Ground-state positivity for a compass model on a graph of six sites and six bonds

Each site has a spin ½ with Pauli matrices X, Y, Z, and a string is a product of these. Without a trial state, bound ⟨O⟩ from below in every ground state, for
  (a) H = −X₁X₂ − Z₂Z₃ − Y₂Y₄ − Y₃Y₅ − X₄X₅ − Z₅Z₆
    O = X₁X₂
  (b) H = X₁X₂ + Z₂Z₃ + Y₂Y₄ + X₃X₅ + X₄X₅ + Z₅Z₆
    O = −Z₂Z₃
  (c) H = Y₁Y₂ − 2X₂X₃ − 2Z₂Z₄ − 2Y₃Y₅ − 3X₄X₅ − 3Z₅Z₆
    O = Z₅Z₆

Lower bounds are rounded down. Percentages come from the rounded numbers as printed.

(a) No operator A can lower a ground state's energy E₀, so ⟨A†[H, A]⟩ = ⟨A†(H − E₀)A⟩ ≥ 0. Write Re for the Hermitian part. Squares have nonnegative means in any state. Take
  A₁ = 7Z₁ − 4iY₁X₂
    [H, A₁] = 14iY₁X₂ − 8Z₁ − 8Y₁Y₂Z₃ + 8Y₁Z₂Y₄
    Re(A₁†[H, A₁]) = −112 + 130X₁X₂ + 32Z₂Z₃ + 32Y₂Y₄
  A₂ = 8Z₁ − 5iY₁X₂ − 4Z₁Z₂Z₃ − 4Z₁Y₂Y₄
    A₂†A₂ = 121 − 80X₁X₂ − 64Z₂Z₃ − 64Y₂Y₄
Let W = 2Re(A₁†[H, A₁]) + A₂†A₂, and compare it with O term by term:
operator | coefficient in W | in 180·O
X₁X₂ | 2·130 − 80 = 180 | 180
Z₂Z₃ | 2·32 − 64 = 0 | 0
Y₂Y₄ | 2·32 − 64 = 0 | 0
1 | 2·(−112) + 121 = −103 | 0
So 180·O = W + 103. As ⟨W⟩ ≥ 0, ⟨O⟩ ≥ 103/180 ≥ 0.5722.

Numerically (uncertified) the least mean is 0.577, of which the bound proves over 99%.

(b) Take
  A₁ = 5X₃ − 2iZ₂Y₃
    [H, A₁] = −4X₁Y₂Y₃ + 10iZ₂Y₃ − 4X₃ + 4X₂Y₃Y₄ + 4Z₂Z₃X₅
    Re(A₁†[H, A₁]) = −40 − 8X₁X₂ − 58Z₂Z₃ − 8Y₂Y₄ − 8X₃X₅
  A₂ = 1 + 3Z₂Z₃ + X₁X₂ + Y₂Y₄ − 2X₃X₅ + iX₁Y₂Z₃ − iX₂Z₃Y₄ + 2iZ₂Y₃X₅
    A₂†A₂ = 22 + 10Z₂Z₃ + 8X₁X₂ + 8Y₂Y₄ + 8X₃X₅
Let W = Re(A₁†[H, A₁]) + A₂†A₂:
operator | in W | in 48·O
Z₂Z₃ | −58 + 10 = −48 | −48
X₁X₂ | −8 + 8 = 0 | 0
Y₂Y₄ | −8 + 8 = 0 | 0
X₃X₅ | −8 + 8 = 0 | 0
1 | −40 + 22 = −18 | 0
So 48·O = W + 18. Thus ⟨O⟩ ≥ 3/8 = 0.375.

Numerically the least mean is 0.435, of which the bound proves 86%.

(c) Take
  A₁ = 3Y₆ − 2iZ₅X₆
    [H, A₁] = −8Y₃X₅X₆ + 12X₄Y₅X₆ + 18iZ₅X₆ − 12Y₆
    Re(A₁†[H, A₁]) = −72 + 16Y₃Y₅ + 24X₄X₅ + 78Z₅Z₆
  A₂ = 9Y₅ − 6iX₅Z₆ − 4Y₃ + 6iX₄Z₅
    A₂†A₂ = 169 − 108Z₅Z₆ − 72Y₃Y₅ − 108X₄X₅
Let W = 9Re(A₁†[H, A₁]) + 2A₂†A₂:
operator | in W | in 486·O
Z₅Z₆ | 9·78 + 2·(−108) = 486 | 486
Y₃Y₅ | 9·16 + 2·(−72) = 0 | 0
X₄X₅ | 9·24 + 2·(−108) = 0 | 0
1 | 9·(−72) + 2·169 = −310 | 0
So 486·O = W + 310. Thus ⟨O⟩ ≥ 155/243 ≥ 0.6378.

Numerically the least mean is 0.644, of which the bound proves over 99%.